The Ising ferromagnet in a field on a three-dimensional net with coordination 4, 5 and 7, from its Lee–Yang zeros

The infinite net has sites A, B and C in each cell (r₁,r₂,r₃). The bonds are A–A(0,0,1), A–B, A–C, A–C(0,−1,−1), B–B(0,0,1), B–C(−1,0,0), C–C(0,1,0), C–C(0,0,1) and their translates, where a bare letter means cell 0. Relative to all spins up, each bond of unlike spins has weight u = e^(−2βJ) = 3/4, and each down spin z = e^(−2βh) = 1/3. Bound p = lim (ln Z)/N per site.

Bounds are rounded outwards (lower ones down, upper ones up), and the table's gaps come from the printed numbers.

By Lee and Yang all zeros lie at z = e^(iθ), so p is the mean of g(x) = ½ ln(4/9 + (1/3)x) over x = 2 − 2cos θ in [0, 4], and g's derivatives alternate in sign. The cluster expansion p = Σ bₖzᵏ gives cₖ = ⟨cos kθ⟩ = −k bₖ, and then ⟨x⟩ = 2 − 2c₁, ⟨x²⟩ = 6 − 8c₁ + 2c₂, and so on.

A cell has one site of coordination 4, one site of coordination 5 and one site of coordination 7, eight bonds, no triangles and eight four-rings. Expanding the density of down spins on Weitz's tree of self-avoiding walks gives, per cell of three sites:
3b₁ = u⁴ + u⁵ + u⁷, so c₁ ≈ −0.2291
3b₂ = u⁶ + u⁷ − (1/2)u⁸ + (1/2)u¹⁰ − u¹¹ − (5/2)u¹⁴, so c₂ ≈ −0.1352
3b₃ = u⁸ + 2u⁹ − 2u¹⁰ − 2u¹¹ + (10/3)u¹² − u¹³ − 3u¹⁴ + (10/3)u¹⁵ − 4u¹⁶ − 7u¹⁷ + 5u¹⁸ − 5u¹⁹ + (31/3)u²¹, so c₃ ≈ −0.06502
3b₄ = 2u¹⁰ + 3u¹¹ − (11/2)u¹² − 9u¹³ + (29/2)u¹⁴ + 11u¹⁵ − (81/4)u¹⁶ + 3u¹⁷ + 7u¹⁸ − 37u¹⁹ + (17/4)u²⁰ + 21u²¹ − (79/2)u²² + 39u²³ + 41u²⁴ − 31u²⁵ + 48u²⁶ − (209/4)u²⁸, so c₄ ≈ −0.04363
3b₅ = 3u¹² + 6u¹³ − 13u¹⁴ − 25u¹⁵ + 38u¹⁶ + 65u¹⁷ − 67u¹⁸ − 50u¹⁹ + (426/5)u²⁰ − 121u²¹ − 111u²² + 205u²³ − 84u²⁴ − (464/5)u²⁵ + 396u²⁶ − 93u²⁷ − 107u²⁸ + 413u²⁹ − 349u³⁰ − 208u³¹ + 209u³² − 394u³³ + (1476/5)u³⁵, so c₅ ≈ −0.03142
The next cₖ are about −0.0271, −0.0169, −0.00768.

For k = 0, 1, …, the moments mₖ = ⟨xᵏ⟩ begin 1, 20137/8192, then about 7.56214, 25.3797, 89.0378, 320.804. The means of (4 − x)xᵏ begin 12631/8192, then about 2.27038, 4.86884, 12.4811, 35.3469. These means, and the rules and series below, use the unrounded cₖ.

A Gauss, Radau or Lobatto rule replaces the spectrum by a few weighted nodes with the same moments up to order K, fixing none, one or both ends of x's range as nodes. The others are the roots of a polynomial that is orthogonal under the weight which vanishes at those ends. The rule integrates a Hermite interpolant of g, whose remainder has one sign, so rules with a node at 0 give lower bounds and the others upper bounds.
K = 1: Lobatto gives 0.3855 g(0) + 0.6145 g(4) ≈ −0.1563 + 0.1768, so p ≥ 0.020.
   Gauss gives g(2.458), so p ≤ 0.118.
K = 2: Radau gives 0.2010 g(0) + 0.7990 g(3.076) ≈ −0.0815 + 0.1539, so p ≥ 0.072.
   Radau gives 0.6100 g(1.472) + 0.3900 g(4) ≈ −0.020 + 0.112, so p ≤ 0.092.
K = 3: Lobatto gives 0.1208 g(0) + 0.570573 g(2.14451) + 0.30863 g(4) ≈ −0.04898 + 0.04217 + 0.08879, so p ≥ 0.0819.
   Gauss, from the roots of x² − 4.4685280x + 3.4220797, gives 0.4106637 g(0.9813251) + 0.5893363 g(3.487203) ≈ −0.0532528 + 0.1397531, so p ≤ 0.0866.
K = 4: Radau, from the roots of x² − 5.1804x + 5.6120, gives 0.07842 g(0) + 0.4269 g(1.543) + 0.4947 g(3.638) ≈ −0.0318 − 0.0090 + 0.1249, so p ≥ 0.0841.
   Radau, from the roots of x² − 3.481451x + 1.968627, gives 0.295374 g(0.710435) + 0.463975 g(2.771) + 0.240651 g(4) ≈ −0.05668 + 0.07271 + 0.06923, so p ≤ 0.0853.

Gaps are relative to the last row's midpoint, p ≈ 0.0848.
K | p ≥ | p ≤ | gap/p
5 | 0.08464 | 0.08495 | 0.37%
6 | 0.084783 | 0.084867 | 0.099%
7 | 0.084821 | 0.084845 | 0.028%
8 | 0.0848319 | 0.0848385 | 0.0078%
These rules and 8 exact moments took 4 s. The cluster expansion begins with about 0.07635 + 0.007510 + 0.0008027 + 0.0001346 ≈ 0.08480. Over a range of z, K = 8 gives:
z | p ≥ | p ≤
1/10 | 0.023605 | 0.023606
1/4 | 0.061879 | 0.061880
1/3 | 0.084831 | 0.084839
1/2 | 0.13497 | 0.13517
3/4 | 0.2210 | 0.2259
9/10 | 0.272 | 0.292

The magnetization is M = ⟨(8/9)/(4/9 + (1/3)x)⟩. That function's derivatives have the opposite signs, so the K = 8 rules swap sides and give 0.81096 ≤ M ≤ 0.81108. Using only |cₖ| ≤ 1 beyond order 8 would leave a gap of 1.6×10⁻⁵ in p, 2.4 times the one in the row K = 8.